Weighted cluster bounds for the t–J model on the square lattice with diagonal bonds at n = 1/2

Spin-½ electrons move on an infinite two-dimensional lattice, and the operators c are projected so that no site is doubly occupied. The bond vectors, in the lattice basis, are of two types:
  α (sides): (1,0), (0,1), with t = −1, J = 1
  β (diagonals): (1,1), (1,−1), with t = −0.5, J = 0.25
Each site has eight bonds.

  H = Σ_bonds [−t T_ij + J(S_i·S_j − (1/4) n_i n_j)],

with T_ij = Σ_σ (c†_iσ c_jσ + h.c.), n_i = n_i↑ + n_i↓ and S_i the spin at i. There are n = 1/2 electrons per site, and e is the ground-state energy per site. How well do clusters of 2 to 10 sites bound e from below?

Bounds are rounded outwards (lower ones down, upper ones up), and a tiny safety margin can shift even round values. Unless stated otherwise, gaps and percentages come from the printed numbers.

Single bonds. First write H as a sum of two-site operators h.
  α, 2 per cell: h = T_12 + S_1·S_2 − 0.25 n_1 n_2. With N = 0 to 2 electrons the lowest levels are 0, −1 and −1.
  β, 2 per cell: h = 0.5 T_12 + 0.25 S_1·S_2 − 0.0625 n_1 n_2. The levels are 0, −0.5 and −0.25.
The minima add, so e ≥ 2 × (−1) + 2 × (−0.5) = −3.0000.

Upper bounds come from trial states. Uncorrelated sites, filled at random, have energy −0.15625. A Fermi sea with one fixed spin direction on each site (a net spin of 0.25 per site) gives e ≤ −0.8601. Separate strips holding 13/16 of the bonds, in matrix-product states of bond dimension 120, give e ≤ −0.9385. A gap is the distance from a lower bound to −0.9385, relative to the energy −0.15625 + 0.9385 ≈ 0.7823 gained over the uncorrelated sites.

Anderson's clusters. Averaging a ground state over the lattice's symmetries keeps its energy and gives equivalent terms equal means. So if a cluster operator h has the same total coefficient, for each type of term, as one cell of H − μ Σ n_i, then e − 0.5μ = ⟨h⟩, which is at least the lowest level λ of h over all sectors of particle number and Sᶻ. Each bound has its own best μ, and a cluster's means refer to a mixture of the lowest states of h with the right density. The table gives the lower bound on e when each total is shared equally, and when the shares are optimized. Sites are named by position, so 10 is the site at (1,0).
row | sites | shape | bonds | largest sector | equal weights | optimized | gap | seconds
(a) | 00 01 10 | triangle | 2α 1β | 6 | −1.5001 | −1.5001 | 72% | <0.1
(b) | 00 01 10 11 | complete graph | 4α 2β | 12 | −1.5001 | −1.5001 | 72% | <0.1
(c) | 00 01 02 10 11 | five triangles | 5α 3β | 30 | −1.4741 | −1.2954 | 46% | 0.2
(d) | 00 01 02 10 11 12 | eight triangles | 7α 4β | 90 | −1.3330 | −1.2431 | 39% | 0.1
(e) | 01 02 10 11 12 20 21 | ten triangles | 8α 6β | 210 | −1.3152 | −1.2173 | 36% | 0.3
(f) | 00 01 02 10 11 12 21 | ten triangles | 8α 6β | 210 | −1.3346 | −1.1945 | 33% | 0.6
(g) | 00 01 02 10 11 12 20 21 | 13 triangles | 10α 7β | 560 | −1.2983 | −1.1655 | 29% | 1
(h) | 00 01 02 10 11 12 20 21 22 | 16 triangles | 12α 8β | 1680 | −1.2478 | −1.1420 | 26% | 2
(i) | 01 02 03 10 11 12 13 21 22 23 | 18 triangles | 13α 10β | 4200 | −1.2751 | −1.1273 | 24% | 13
With equal weights (f) and (i) each lose to some smaller cluster. Optimized, (d) with 6 sites beats every equal-weight row.

Number the sites as listed, from 1. Row (d) has bonds α 12 14 23 25 36 45 56, β 15 24 26 35. Its optimized weights, at μ = −1.77, round to
  h = 1.03(T_12 + T_23 + T_45 + T_56)/4 + 0.35(T_14 + T_36)/2 + 0.62 T_25 + (T_15 + T_24 + T_26 + T_35)/4 + 1.04(S_1·S_2 + S_2·S_3 + S_4·S_5 + S_5·S_6)/4 + 0.27(S_1·S_4 + S_3·S_6)/2 + 0.69 S_2·S_5 + 0.5(S_1·S_5 + S_2·S_4 + S_2·S_6 + S_3·S_5)/4 − 0.13(n_1 n_2 + n_2 n_3 + n_4 n_5 + n_5 n_6)/4 − 0.37 n_2 n_5 − 0.125(n_1 n_5 + n_2 n_4 + n_2 n_6 + n_3 n_5)/4 + 0.48(n_1 + n_3 + n_4 + n_6)/4 + 1.29(n_2 + n_5)/2.
With 0, 1, 2, … electrons the lowest levels are about 0.00, −0.09, −0.359, −0.357, −0.357, −0.14, 0.37. The proved minimum gives e ≥ −0.3594 − 1.77 × 0.5 = −1.2444. A separate certificate, not shown, has less rounded coefficients, and its own minimum over all particle numbers gives −1.2431.

Row (h) has bonds α 12 14 23 25 36 45 47 56 58 69 78 89, β 15 24 26 35 48 57 59 68. In its certificate, at μ = −1.66, h is the sum over rows of the coefficient times the average of the operators.
operators | equal share | mean at equal shares (uncertified) | optimized coefficient, rounded
T_ij on α bonds, total 2:
  T_12, T_14, T_23, T_36, T_47, T_69, T_78, T_89 | 2/3 | −0.45 | 0.78
  T_25, T_45, T_56, T_58 | 1/3 | −0.04 | 1.22
T_ij on β bonds, total 1:
  T_15, T_35, T_57, T_59 | 1/2 | −0.31 | 0.54
  T_24, T_26, T_48, T_68 | 1/2 | −0.40 | 0.46
S_i·S_j on α bonds, total 2:
  S_1·S_2, S_1·S_4, S_2·S_3, S_3·S_6, S_4·S_7, S_6·S_9, S_7·S_8, S_8·S_9 | 2/3 | 0.02 | 0.57
  S_2·S_5, S_4·S_5, S_5·S_6, S_5·S_8 | 1/3 | −0.20 | 1.43
n_i n_j on α bonds, total −0.5:
  n_1 n_2, n_1 n_4, n_2 n_3, n_3 n_6, n_4 n_7, n_6 n_9, n_7 n_8, n_8 n_9 | 2/3 | 0.14 | −0.19
  n_2 n_5, n_4 n_5, n_5 n_6, n_5 n_8 | 1/3 | 0.46 | −0.31
S_i·S_j on β bonds, total 0.5:
  S_1·S_5, S_3·S_5, S_5·S_7, S_5·S_9 | 1/2 | −0.06 | 0.41
  S_2·S_4, S_2·S_6, S_4·S_8, S_6·S_8 | 1/2 | 0.07 | 0.09
n_i n_j on β bonds, total −0.125:
  n_1 n_5, n_3 n_5, n_5 n_7, n_5 n_9 | 1/2 | 0.24 | 0.105
  n_2 n_4, n_2 n_6, n_4 n_8, n_6 n_8 | 1/2 | 0.30 | −0.23
n_i, total 1.66:
  n_1, n_3, n_7, n_9 | 4/9 | 0.34 | 0.19
  n_2, n_4, n_6, n_8 | 4/9 | 0.58 | 0.96
  n_5 | 1/9 | 0.80 | 0.51
The levels are about 0.00, −0.14, −0.25, −0.284, −0.312, −0.312, −0.295, −0.20, −0.09, 0.39. The proved minimum gives e ≥ −0.3124 − 1.66 × 0.5 = −1.1424. A separate certificate with less rounded coefficients gives −1.1420. Equal weights let ⟨n_5⟩ exceed ⟨n_1⟩ by 0.46, and the optimum brings both to about 0.50.

Reweighting (h) gains 0.1058, or 34% of its gap at equal weights. By the unrounded bounds of separate runs, reweighting only n_i n_j gives 52% of that gain, only T_ij gives 50%, only n_i gives 48% and only S_i·S_j gives 40%. Reweighting all but n_i n_j gives 99%, all but T_ij gives 54%, all but n_i gives 86% and all but S_i·S_j gives 78%.

The gap 0.2035 of (h) splits among the terms of H by the difference of their uncertified means:
term | coefficient per site | mean in the bound | in the best trial state | part of the gap
T_ij on α bonds | 2 | −0.26299 | −0.38009 | −0.2342
T_ij on β bonds | 1 | −0.29702 | 0.06981 | 0.3668
S_i·S_j on α bonds | 2 | −0.08738 | −0.04765 | 0.0795
n_i n_j on α bonds | −0.5 | 0.22030 | 0.20049 | 0.0099
S_i·S_j on β bonds | 0.5 | −0.01334 | −0.04296 | −0.0148
n_i n_j on β bonds | −0.125 | 0.21910 | 0.24969 | −0.0038
These approximate parts add up to 0.2034.

Result: −1.1273 ≤ e ≤ −0.9385, a gap of 24%. The lower bound comes from row (i), by a separate certificate that is not shown. The best mean-field energy found, −0.8601, is too high by 0.0784 to 0.2672.